Enclosing the natural occupation numbers of O₂NH

O₂NH is planar (yz), with N–H in that order along the twofold axis z. It has N–O = 1.21 Å, N–H = 1.05 Å and ∠ONH = 116°. Ĥ is the Coulomb Hamiltonian of 16 electrons (8 more are frozen) in 11 orbitals: 2b₂² 4a₁² 5a₁² 3b₂² 1b₁² 4b₂² 6a₁² 1a₂² of Hartree–Fock (RHF) in cc-pVDZ, and the lowest 3 of the 4 virtual combinations closest to the STO-3G space. Its rounded integrals define a finite-basis problem, not the continuum one. Energies are in mEh, with totals counted from E(RHF) = −204.636 Eh. The Fock levels are 2b₂ −1430 (68% on O), 4a₁ −1010 (47% on N), 5a₁ −808 (71% on O), 3b₂ −739 (81% on O), 1b₁ −728 (54% on N), 4b₂ −518 (100% on O), 6a₁ −511 (86% on O), 1a₂ −463 (100% on O), 2b₁ 139 (54% on O), 7a₁ 431 (57% on H) and 8a₁ 639 (50% on O). Percentages are uncertified weights of orbitals on sets of like atoms and, below, of vectors in excitations i → a of the RHF determinant (only the largest are listed).

ψ is the lowest of 2361 ¹A₁ states (in C₂v), and n₁ ≥ … ≥ n₁₁ are the eigenvalues of its spin-summed one-electron density matrix. Given sharp floors L under its energy and β under the next level, bound them from the energies E and occupations of trial states φ: the normalized Møller–Plesset wavefunctions through a given order. Bounds are rounded outwards. Widths are taken from the printed bounds; other table entries, intermediate steps and diagnostics use unrounded values.

As an exception, sums of occupations come from their rounded bounds. The margin (±) from Weyl's inequality is rounded up.

The second ¹A₁ level (47% 6a₁² → 2b₁²), rounded down, is β = 316. A verified Cholesky factorization of Ĥ − β plus a rank-one term proves that only ψ lies below it (this step needs the whole matrix, and is not timed below). A converged Temple bound gives L ≈ −113.874. By Eckart, the angle between φ and ψ has sin²θ ≤ (E − L)/(β − L). Half of any orbital's occupation is a probability, sin²α, and no measurement separates two states by more than their angle, so α moves by at most θ. By min–max this holds for each n_k.

Order 2 lies 2.9624 above L, so θ ≤ arcsin √(2.9624/429.874) ≈ 0.08311. Its n₉ = 0.0853 has α = 0.2080, so ψ's lies between 2 sin²(0.2080 − θ) and 2 sin²(0.2080 + θ), in [0.031, 0.165]. Its n₈ = 1.9402 has α = 1.3970, so ψ's lies between 2 sin²(1.3970 − θ) and 2 sin²(1.3970 + θ), in [1.870, 1.984]. Weyl's inequality with the trace distance gives only n₉ = 0.0853 ± 0.167, which does not even prove it positive. The last column divides by the uncertified true n₉ = 0.112.
φ | dimension | ms to find φ | E − L | θ ≤ | true θ (uncertified) | n₈ of φ | of ψ | n₉ of φ | of ψ | width/n₉
RHF | 1 | <0.1 | 114 | 0.541 | 0.30 | 2 | [1.470, 2] | 0 | [0, 0.530] | 4.7
order 1 | 94 | 4 | 15.8 | 0.193 | 0.12 | 1.9575 | [1.778, 2] | 0.0614 | [0, 0.260] | 2.3
order 2 | 1279 | 7 | 2.96 | 0.0832 | 0.053 | 1.9402 | [1.870, 1.984] | 0.0853 | [0.031, 0.165] | 1.2
order 3 | 2361 | 10 | 0.708 | 0.0406 | 0.025 | 1.9263 | [1.892, 1.954] | 0.1014 | [0.068, 0.140] | 0.64
order 4 | 2361 | 13 | 0.209 | 0.0221 | 0.012 | 1.9210 | [1.902, 1.938] | 0.1071 | [0.088, 0.128] | 0.36
order 6 | 2361 | 19 | 0.0440 | 0.0102 | 0.0035 | 1.9166 | [1.908, 1.925] | 0.1113 | [0.102, 0.121] | 0.17
order 8 | 2361 | 25 | 0.0175 | 0.00639 | 0.0017 | 1.9157 | [1.910, 1.921] | 0.1120 | [0.106, 0.118] | 0.11

With order 8's θ ≤ 0.00639:
occupation | φ's natural orbital | in φ | α | in ψ
n₁ | 82% 2b₂ | 1.9991 | 1.5490 | [1.9984, 1.9996]
n₂ | 55% 3b₂ | 1.9973 | 1.5341 | [1.9962, 1.9982]
n₃ | 74% 6a₁ | 1.9970 | 1.5319 | [1.9959, 1.9979]
n₄ | 64% 5a₁ | 1.9923 | 1.5088 | [1.9906, 1.9939]
n₅ | 48% 4b₂ | 1.9810 | 1.4733 | [1.9784, 1.9835]
n₆ | 46% 4a₁ | 1.9768 | 1.4628 | [1.9739, 1.9795]
n₇ | 100% 1b₁ | 1.9737 | 1.4560 | [1.9707, 1.9766]
n₈ | 100% 1a₂ | 1.9157 | 1.3640 | [1.910, 1.921]
n₉ | 100% 2b₁ | 0.1120 | 0.2389 | [0.106, 0.118]
n₁₀ | 99% 8a₁ | 0.0295 | 0.1217 | [0.0264, 0.0327]
n₁₁ | 99% 7a₁ | 0.0256 | 0.1133 | [0.0227, 0.0286]

The weak occupations, from n₉ on, add up to [0.155, 0.180], while 16 less the others gives [0.149, 0.186]. Between 0.02 and 1.98, a common rule for choosing active orbitals, lie n₆ to n₁₁, and n₅ remains undecided. Lowering L by 0.1 would widen n₉ to [0.097, 0.128], by 1 to [0.071, 0.161] and by 10 to [0.015, 0.290].

Varying N–O, with new orbitals, order 8 gives:
N–O | E − L | β − L | θ ≤ | n₈ of φ | of ψ | n₉ of φ | of ψ
1.10 Å | 0.00159 | 567 | 0.00168 | 1.9422 (1a₂) | [1.9410, 1.9434] | 0.0771 (2b₁) | [0.0758, 0.0785]
1.21 Å | 0.0175 | 430 | 0.00639 | 1.9157 (1a₂) | [1.910, 1.921] | 0.1120 (2b₁) | [0.106, 0.118]
1.40 Å | 0.220 | 286 | 0.0278 | 1.8707 (1a₂) | [1.842, 1.897] | 0.1830 (2b₁) | [0.152, 0.217]

So n₉ rises at each step from 1.10 Å to 1.40 Å.